A donor in a parabolic dot and a tilted magnetic field

The dot has frequency 2 along an axis at sin²θ = 0.5 to z, and 0.5 across it, and B = 0.5 lies along z. In effective atomic units and without spin, H = ½(p + A)² + 1.0625x² + 0.125y² + 1.0625z² + 1.875xz − 1/r, with A = (−0.25y, 0.25x, 0). Enclose E, the lowest level with even parity under inversion, in the 3D continuum.

Bounds, including intermediate ones, are rounded outwards (lower ones down, upper ones up), and each ε up to which W ≥ 0 is proved is rounded down. Gaps and percentages come from the printed numbers.

Expanded, H = H₀ − 1/r with H₀ = ½p² + (35/32)x² + (5/32)y² + 1.0625z² + 1.875xz + 0.25L_z. Its normal modes have Ω⁶ − 4.75Ω⁴ + (83/32)Ω² − 0.25 = 0, or Ω = 0.3517, 0.6990 and 2.034. So its spectrum in the sector starts at E₀ ≈ 1.542.

By the diamagnetic inequality, 0.31(p + A)² − 1/r ≥ −0.5/0.62. The rest of H is at least 0.934, so E ≥ 0.127. Giving 0.31p² to the attraction puts its level n = 1 at −0.5/0.62. Then H₀ − 0.31p² has Ω⁶ − 1.8825Ω⁴ + 0.4036Ω² − 0.006362 = 0, or Ω = 0.1308, 0.4763 and 1.280, so it's at least 0.943. Together, E ≥ 0.136. From above, the trial function e^(−λr) with nℓ, m = 1s, 0 has ⟨H⟩ = 0.5λ² − λ + 2.3125/λ², and λ = 1.8 gives E ≤ 0.534.

To prove E ≥ ε, show that H − ε has no negative eigenvalue. For a share t of the kinetic energy, write H − ε = [t(p² + λ²)/2 − 1/r] + W. The bracket is diagonal in the Sturmians, which are Coulomb functions with the common exponent λ and ⟨1/r⟩ = 1. Its entries are tλn − 1, with n = radial nodes + ℓ + 1, so only the first few are negative. If W ≥ 0, then W ≥ WP(PWP)⁻¹PW for any projector P (Aronszajn), and with P on a few Sturmians that leaves a finite matrix. For one function φ, with w = ⟨s, Wφ⟩ on each Sturmian s, the determinant changes sign, so that one negative eigenvalue is lifted, if ⟨φ, Wφ⟩ + Σw²/(tλn − 1) < 0. Sturmians left out of a table have w = 0.

Take t = 0.387, λ = 2.2 and ε = 0.264. Then H₀ − 0.1935p² has Ω⁶ − 2.960Ω⁴ + 1.003Ω² − 0.04443 = 0, or Ω = 0.22846, 0.57467 and 1.6055, so it's at least 1.2043. That is at least ε + tλ²/2 = 1.20054, so W ≥ 0. For the single Sturmian φ with nℓ, m = 1s, 0, which L_z annihilates,
  Wφ = [1.3486/r − 2.684 + (35/32)x² + (5/32)y² + 1.0625z² + 1.875xz]φ.
The table has each operator's element between s and φ at λ = 1. By scaling, w is their sum with the weights −2.684/2.2 = −1.22, 1.09375/2.2³ ≈ 0.10272, 0.15625/2.2³ ≈ 0.014674, 1.0625/2.2³ ≈ 0.099784 and 1.875/2.2³ ≈ 0.17609, plus 1.3486 for s = φ.
s (nℓ, m) | overlap | x² | y² | z² | xz | w | tλn − 1 | w²/(tλn − 1)
1s, 0 | 1 | 1 | 1 | 1 | 0 | 0.34578 | −0.1486 | −0.80460
2s, 0 | −√2/2 | −3√2/2 | −3√2/2 | −3√2/2 | 0 | 0.40197 | 0.7028 | 0.22991
3s, 0 | 0 | √3 | √3 | √3 | 0 | 0.37616 | 1.5542 | 0.091041
3d, 2 | 0 | 3/2 | −3/2 | 0 | 0 | 0.13207 | 1.5542 | 0.011223
3d, 1 | 0 | 0 | 0 | 0 | −3/2 | −0.26414 | 1.5542 | 0.044891
3d, 0 | 0 | −√6/2 | −√6/2 | √6 | 0 | 0.10064 | 1.5542 | 0.0065168
3d, −1 | 0 | 0 | 0 | 0 | 3/2 | 0.26414 | 1.5542 | 0.044891
3d, −2 | 0 | 3/2 | −3/2 | 0 | 0 | 0.13207 | 1.5542 | 0.011223
4s, 0 | 0 | −1/2 | −1/2 | −1/2 | 0 | −0.10859 | 2.4056 | 0.0049018
4d, 2 | 0 | −√6/4 | √6/4 | 0 | 0 | −0.053917 | 2.4056 | 0.00121
4d, 1 | 0 | 0 | 0 | 0 | √6/4 | 0.10783 | 2.4056 | 0.0048334
4d, 0 | 0 | 1/2 | 1/2 | −1 | 0 | −0.041087 | 2.4056 | 7.02e-4
4d, −1 | 0 | 0 | 0 | 0 | −√6/4 | −0.10783 | 2.4056 | 0.0048334
4d, −2 | 0 | −√6/4 | √6/4 | 0 | 0 | −0.053917 | 2.4056 | 0.00121
The last column and ⟨φ, Wφ⟩ = 0.34578 add up to −0.0014 < 0. That lifts the bracket's only negative entry, so E ≥ 0.264.

Now P takes all Sturmians with n ≤ N. The upper bound is Rayleigh–Ritz's in the same shells, with its own λ, and both are checked in interval arithmetic.
N | functions | λ | t | lower | upper | gap/binding | seconds, given λ
1 | 1 | 2.2 | 0.387 | 0.264 | 0.54 | 0.22 | 0.05
2 | 2 | 3 | 0.237 | 0.270 | 0.44 | 0.14 | 0.05
3 | 8 | 2.5 | 0.314 | 0.2937 | 0.330 | 0.029 | 0.06
5 | 29 | 3 | 0.2333 | 0.2987 | 0.3025 | 0.0031 | 0.1
7 | 72 | 3 | 0.2331 | 0.30001 | 0.30032 | 2.5e-4 | 0.2
10 | 190 | 4 | 0.141 | 0.300099 | 0.300129 | 2.4e-5 | 0.8
14 | 504 | 5 | 0.09342 | 0.30011666 | 0.30011753 | 7.0e-7 | 6
With E₀ ≈ 1.542395707, the binding energy obeys 1.24227817 ≤ E₀ − E ≤ 1.24227905, and relative gaps use its lower end. The earlier lower bounds fall short of the best upper one by 14% (diamagnetic inequality), 13% (shared kinetic energy) and 2.9% (one-function projection). For a host like GaAs (mass 0.067, permittivity 12.5) the energy unit is 11.7 meV, so this level lies about 14.5 meV below E₀ at 3.38 T.

Perturbation theory from −1/2 adds 2.3125 at first order, and −19.16 (ℓ = 0) and −17855/1536 (ℓ = 2) at second order. Its total, −29.0, is below the best lower bound by 2360% of the binding energy.

Keeping only the lowest angular momenta, at N = 10 and the same λ, with t searched afresh:
max ℓ | its weight in ψ at N = 14 (uncertified) | lower | upper
0 | 0.96245 | 0.277 | 0.42
2 | 0.03557 | 0.2988 | 0.311
4 | 0.00186 | 0.29999 | 0.30108
6 | 1.2e-4 | 0.300086 | 0.300211

At N = 10 and λ = 4, a small t leaves more Sturmians with tλn < 1, and a large t makes W ≥ 0 fail sooner:
t | 1/(tλ) | W ≥ 0 is proved up to ε = | lower
0.01 | 25.0 | 1.454 | none found
0.04 | 6.25 | 1.190 | 0.29958
0.08 | 3.13 | 0.838 | 0.29996
0.141 | 1.77 | 0.3005 | 0.300099
0.28 | 0.893 | −0.934 | −0.94

The best Ritz function's moments (uncertified), with the first trial's in brackets, are ⟨1/r⟩ ≈ 1.53 (1.80), ⟨x²⟩ ≈ 0.310 (0.309), ⟨y²⟩ ≈ 0.419 (0.309), ⟨z²⟩ ≈ 0.315 (0.309), ⟨xz⟩ ≈ −0.110 (0) and ⟨L_z⟩ ≈ −0.00983 (0).

Other levels, bounded the same way:
sector | level | lower | upper | level − E ≥ | ≤
odd ℓ | 1 | 1.2385 | 1.2389 | 0.9383 | 0.9388

The sector's lowest level of H + gz² is concave in g, and its slope is the mean ⟨z²⟩. So the chords between lower bounds at ±g and E ≤ 0.30011753 enclose that mean.
g | lower at g | lower at −g | mean ≥ | ≤
0.04 | 0.31255063 | 0.28732113 | 0.3108 | 0.3200
0.004 | 0.30137571 | 0.29885371 | 0.3145 | 0.3160
0.0004 | 0.30024282 | 0.29999017 | 0.3132 | 0.3184